A moment bootstrap for the Hubbard model on the zigzag ladder at n = 7/5

Spin-½ electrons move on an infinite one-dimensional lattice. The bonds are of two types:
  α (first neighbours): j–(j+1), with t = 1
  β (second neighbours): j–(j+2), with t = −1
Each site has four bonds.

  H = −Σ_bonds t T_ij + Σ_sites U d_i,

with T_ij = Σ_σ (c†_iσ c_jσ + h.c.), n_i = n_i↑ + n_i↓ and d_i = n_i↑ n_i↓. Here U = 6. There are n = 7/5 electrons per site, and e is the ground-state energy per site. Which families of operators raise the lower bound on e most?

Bounds on e are rounded outwards (lower ones down, upper ones up). Gaps and percentages come from the rounded bounds.

For any operators O_a, the matrix ⟨O_a† O_b⟩ is positive semidefinite. The expectation values (moments) of a ground state averaged over the symmetries of H obey this. So the least energy of all symmetric moments that do, and that have the given density, is a lower bound, which a sum of squares certifies. The equation of motion
  [c_2↑, H] = [c_0↑ + c_4↑] − [c_1↑ + c_3↑] + 6 n_2↓ c_2↑
suggests which O to try.

Positive density matrices on single bonds, kept throughout, give e ≥ 0.24559. At that optimum the amplitudes g = ⟨c†_i↑ c_j↑⟩ around a site have Σg² = 4 × 0.2936² ≈ 0.345, above Pauli's limit ⟨n↑⟩(1 − ⟨n↑⟩) = 0.700 × 0.300 ≈ 0.210. Operators are taken from windows: those of radius 0 to 2, counted in bonds, around the sites 0 1 2 3 hold 4, 8 and 12 sites. Taking as O every c_i and c†_i in the largest window gives 0.77105. That optimum has Σg² = 2 × 0.232² + 2 × 0.179² ≈ 0.172. The site is empty, spin up, spin down or doubly occupied with probabilities 0.0026, 0.2974, 0.2974 and 0.4026, for which Cauchy–Schwarz allows 0.2974(√0.0026 + √0.4026)² ≈ 0.140, so no state has these moments. Adding b_iσ = (2n_i,−σ − 1)c_iσ gives 1.00194. With windows of radius 0, 1 and 2 this bound is 0.66209, 0.97544 and 1.00194.

Upper bounds come from trial states. Uncorrelated sites, filled at random so as to minimize just the on-site terms, have energy 2.4. A Hartree–Fock state in a tripled cell (local spins up to 0.17, hardly any net spin, densities that differ by up to 0.07 on equivalent sites) gives e ≤ 1.29846. Matrix-product states of bond dimension 16, 40 and 100 give e ≤ 1.11483, 1.10374 and 1.10128. A gap is the distance from a lower bound to 1.10128, relative to the energy 2.4 − 1.10128 = 1.29872 gained over the uncorrelated sites.

Each round now tries every remaining family and keeps the best. One-site operators fill the window of radius 1, and the others that of radius 0, which has 5 bonds. Here a pair i, j is a bond; a triple i, j, k is any three connected sites; l is two bonds from i; ñ_i = n_i − 1; S is the spin. Adjoints and all spin components are included. The 3-site ρ is the density matrix of the sites 0 1 2, 0 1 3 and 0 2 4. A ground state also has ⟨[H, O]⟩ = 0, which is tried for number-conserving O of low degree whose equation needs no new moments. Each entry is the rise of the rounded lower bound, in percent of the distance 0.09934 from 1.00194 to the upper bound, and 0 stands for anything under 0.05.
family | new moments at first | round 1 | round 2 | round 3 | round 4 | round 5 | round 6
{n_i, n_i², S_i, c†_i c_j} | 55 | 0.6 | 0.8 | 0 | 0 | 0 | 0
{c_i c_i, c_i c_j} | 23 | 0 | 0 | 0 | 0 | 0.1 | 0
ñ_i c_j | 56 | 5.5 | 11.4 | kept | kept | kept | kept
S_i c_j | 61 | 21.9 | kept | kept | kept | kept | kept
c†_i c_j c_j | 60 | 8.6 | 6.3 | 2.6 | 2.2 | 4.8 | kept
S_i S_j | 7 | 0 | 0 | 0 | 0 | 0 | 0
ñ_i ñ_j | 5 | 0 | 0 | 0 | 0 | 0 | 0
S_i b_j | 61 | 14.2 | 7.2 | 3.1 | kept | kept | kept
ñ_i ñ_j c_k | 157 | 0 | 0 | 0.2 | 0.5 | 1.2 | 0.6
c_i c_j c_k | 37 | 0 | 0 | 0.1 | 0.2 | 0.2 | 0
c†_i c_l | 3 | 0 | 0 | 0 | 0 | 0 | 0
3-site ρ | 162 | 14.2 | 10.5 | 2.1 | 2.2 | kept | kept
⟨[H, O]⟩ = 0 | 0 | no equations | no equations | no equations | no equations | 0.3 | 1.4
Once S_i c_j is in, the gain from ñ_i c_j grows from 5.5% to 11.4%. Once 3-site ρ is in, the gain from c†_i c_j c_j grows from 2.2% to 4.8%. Most of what 3-site ρ offered in round 2 is also supplied by ñ_i c_j.

In the ladder each row adds to those above it. The last columns are some uncertified means at one optimum. Sums and limits use their unrounded values.
added | moments | largest matrix | seconds for this solve alone | lower bound | gap | d_i | T_ij on α | T_ij on β | S_i·S_j on α | S_i·S_j on β | Σg² | its Cauchy–Schwarz limit
bonds only | 18 | 4 | <0.1 | 0.24559 | 66% | 0.432 | 1.175 | −1.175 | −0.101 | −0.101 | 0.345 | 0.188
c_i | 27 | 12 | <0.1 | 0.77105 | 25% | 0.403 | 0.926 | −0.718 | −0.146 | −0.068 | 0.172 | 0.140
b_i | 45 | 24 | <0.1 | 1.00194 | 7.6% | 0.422 | 0.863 | −0.666 | −0.221 | −0.205 | 0.148 | 0.177
S_i c_j | 106 | 34 | 0.1 | 1.02371 | 6.0% | 0.426 | 0.900 | −0.631 | −0.137 | −0.052 | 0.151 | 0.181
ñ_i c_j | 167 | 44 | 0.1 | 1.03504 | 5.1% | 0.427 | 0.904 | −0.624 | −0.136 | −0.051 | 0.151 | 0.183
S_i b_j | 246 | 54 | 0.2 | 1.03811 | 4.9% | 0.428 | 0.901 | −0.629 | −0.139 | −0.050 | 0.151 | 0.184
3-site ρ | 337 | 54 | 0.3 | 1.04032 | 4.7% | 0.428 | 0.902 | −0.628 | −0.139 | −0.048 | 0.151 | 0.184
c†_i c_j c_j | 391 | 64 | 0.4 | 1.04508 | 4.3% | 0.429 | 0.902 | −0.625 | −0.139 | −0.045 | 0.150 | 0.184
⟨[H, O]⟩ = 0 | 391 | 64 | 0.4 | 1.04645 | 4.2% | 0.430 | 0.914 | −0.620 | −0.137 | −0.048 | 0.152 | 0.186
all the others at once | 565 | 76 | 0.8 | 1.04710 | 4.2% | 0.430 | 0.915 | −0.618 | −0.138 | −0.047 | 0.153 | 0.186
A spin with four neighbours has Σ_j S_i·S_j ≥ −1.5. In the row 'b_i', a site holds a spin with probability 0.556, which allows −0.834, yet the sum is −0.851. The later rows respect this to 0.01.

From the bound 1.04645 after round 6, leaving out c_i costs 0.22630; b_i costs 0.03920; S_i c_j costs 0.01303; ñ_i c_j costs 0.00604; c†_i c_j c_j costs 0.00581; 3-site ρ costs 0.00409; S_i b_j costs 0.00179; ⟨[H, O]⟩ = 0 costs 0.00137.

The gap 0.05418 of the best bound splits among the terms of H by the difference of their uncertified means:
term | coefficient per site | mean in the bound | in the best trial state | part of the gap
d_i | 6 | 0.430 | 0.432 | 0.012
T_ij on α bonds | −1 | 0.915 | 0.917 | −0.002
T_ij on β bonds | 1 | −0.618 | −0.574 | 0.044

Result: 1.04710 ≤ e ≤ 1.10128, a gap of 4.2%. The best mean-field energy found, 1.29846, is too high by 0.19718 to 0.25136.